Effective mass along ∇y from the ground state's density, in a monoclinic lattice with space group P2₁

In the infinite continuum, H = −∇² + (∇²√ρ)/√ρ has ground state √ρ, where

ρ = 1 + 0.15 C₁ − 0.25 C₂ + 0.35 C₃ + 0.7 C₄
C₁ = cos x
C₂ = cos z
C₃ = sin x cos y
C₄ = sin y sin z

The coordinates are the phases of the reciprocal basis vectors, in which ∇² = ∂x² + 0.5∂x∂z + 1.25∂y² + 1.5∂z². For small k along ∇y the lowest band is φ|k|². Bound φ = m/m*, which is also a mean-field condensate's superfluid fraction at this density.

Bounds are rounded outwards (lower ones down, upper ones up). Percentages come from the printed numbers.

For periodic u, the state √ρ exp(iκ(y + u)) has energy κ²J, where J = ⟨ρ|∇(y + u)|²⟩ is a mean over the cell. The best u is exact to order κ², so φ = min J/1.25. Subdividing the cell proves 0.1 ≤ ρ ≤ 1.9, so φ ≥ 0.1. By Cauchy–Schwarz, any conserved current also gives a lower bound. A uniform one gives φ ≥ 1/⟨1/ρ⟩ ≥ 0.72, and straight streamlines (Leggett) the mean of each line's harmonic mean, φ ≥ 0.81. At fixed y, ρ averages to 1, so no u(y) improves on φ ≤ 1.

Any u has a residual r = ∇·ρ∇(y + u), and correcting it would lower J by exactly ⟨r (−∇·ρ∇)⁻¹ r⟩. Replacing ρ there by its extremes puts the minimum between J − R/0.1 and J − R/1.9, where R = ⟨r (−∇²)⁻¹ r⟩. These 15 waves are needed, with −∇²f = tf:

wave | t | mean square
f₁ = sin x sin y | 2.25 | 1/4
f₂ = cos y sin z | 2.75 | 1/4
f₃ = cos(x − z) | 2 | 1/2
f₄ = cos(x + z) | 3 | 1/2
f₅ = sin(x − z) sin y | 3.25 | 1/4
f₆ = sin(x − z) cos y | 3.25 | 1/4
f₇ = sin(x + z) sin y | 4.25 | 1/4
f₈ = sin(x + z) cos y | 4.25 | 1/4
f₉ = sin 2y | 5 | 1/2
f₁₀ = sin 2x sin y | 5.25 | 1/4
f₁₁ = cos(x − z) cos 2y | 7 | 1/4
f₁₂ = cos y sin 2z | 7.25 | 1/4
f₁₃ = cos(x + z) cos 2y | 8 | 1/4
f₁₄ = cos 2x sin 2y | 9 | 1/4
f₁₅ = sin 2y cos 2z | 11 | 1/4

∇y·∇C₁ = 0, ∇y·∇C₂ = 0, ∇y·∇C₃ = −1.25 f₁ and ∇y·∇C₄ = 1.25 f₂. So u = 0 has r = −0.4375 f₁ + 0.875 f₂ and R = 0.4375²×(1/4)/2.25 + 0.875²×(1/4)/2.75 ≈ 0.09087, giving 0.273 ≤ φ ≤ 0.962, which gains nothing from below. Next vary u in f₁ and f₂.

−∇·(C₁∇f₁) = (13/8) f₁₀
−∇·(C₂∇f₁) = f₅ + (5/4) f₇
−∇·(C₃∇f₁) = (5/8) f₉ − (9/8) f₁₄
−∇·(C₄∇f₁) = (3/16) f₃ − (5/16) f₄ − (13/16) f₁₁ + (15/16) f₁₃
−∇·(C₁∇f₂) = −(5/4) f₆ + (3/2) f₈
−∇·(C₂∇f₂) = (17/8) f₁₂
−∇·(C₃∇f₂) = (5/16) f₃ − (7/16) f₄ + (15/16) f₁₁ − (17/16) f₁₃
−∇·(C₄∇f₂) = (5/8) f₉ − (11/8) f₁₅

With coefficients c₁ and c₂, J = 1.25 + 0.21875 c₁ − 0.4375 c₂ + 0.5625 c₁² + 0.6875 c₂². Near its minimum, u = −0.19 f₁ + 0.32 f₂ has J ≈ 1.1591 and
r = −0.01 f₁ − 0.005 f₂ − 0.0100625 f₃ + 0.0074375 f₄ − 0.0475 f₅ + 0.06 f₆ − 0.059375 f₇ − 0.072 f₈ − 0.0984375 f₉ + 0.0463125 f₁₀ − 0.2130625 f₁₁ + 0.17 f₁₂ + 0.2436875 f₁₃ − 0.0748125 f₁₄ + 0.308 f₁₅.
Then R ≈ 0.00887 (its largest parts being 24% from f₁₅, 21% from f₁₃ and 18% from f₁₁), so 0.856 ≤ φ ≤ 0.924. The best u has the symmetry of ∇y·∇ρ, and all such waves up to a cutoff give:

symmetrized waves in u | J/1.25 ≤ | φ ≥ | φ ≤ | width/(1 − φ) | time
7 with t ≤ 2.75 | 0.928 | 0.856 | 0.924 | 82% | 1 ms
18 with t ≤ 5.25 | 0.926 | 0.866 | 0.923 | 69% | 0.9 ms
43 with t ≤ 9 | 0.922 | 0.894 | 0.920 | 31% | 10 ms
98 with t ≤ 15.75 | 0.9185 | 0.9122 | 0.9182 | 7.3% | 3 ms
217 with t ≤ 26.75 | 0.9177 | 0.9164 | 0.9176 | 1.5% | 22 ms
469 with t ≤ 45 | 0.91746 | 0.91723 | 0.91745 | 0.27% | 52 ms

So 1.08997 ≤ m*/m ≤ 1.09024. The table's percentages take 1 − φ as 0.08255. Second order in ρ − 1 gives 1 − 0.09087/1.25, which is provably too high, by about 12% of 1 − φ. Along ∇x, φ lies in [0.9676, 0.9677], so that direction is lighter. Along ∇z, φ lies in [0.8855, 0.8860], so that direction is heavier.

Changing the modulation gives:

ρ | second order | certified φ
1 + 0.075 C₁ − 0.125 C₂ + 0.175 C₃ + 0.35 C₄ | 0.9818 | [0.9813, 0.9814]
1 − 0.25 C₂ + 0.35 C₃ + 0.7 C₄ | 0.9273 | [0.9186, 0.9187]
1 + 0.15 C₁ + 0.35 C₃ + 0.7 C₄ | 0.9273 | [0.9193, 0.9195]
1 + 0.15 C₁ − 0.25 C₂ + 0.7 C₄ | 0.9443 | [0.9383, 0.9384]
1 + 0.15 C₁ − 0.25 C₂ + 0.35 C₃ | 0.9830 | [0.9822, 0.9823]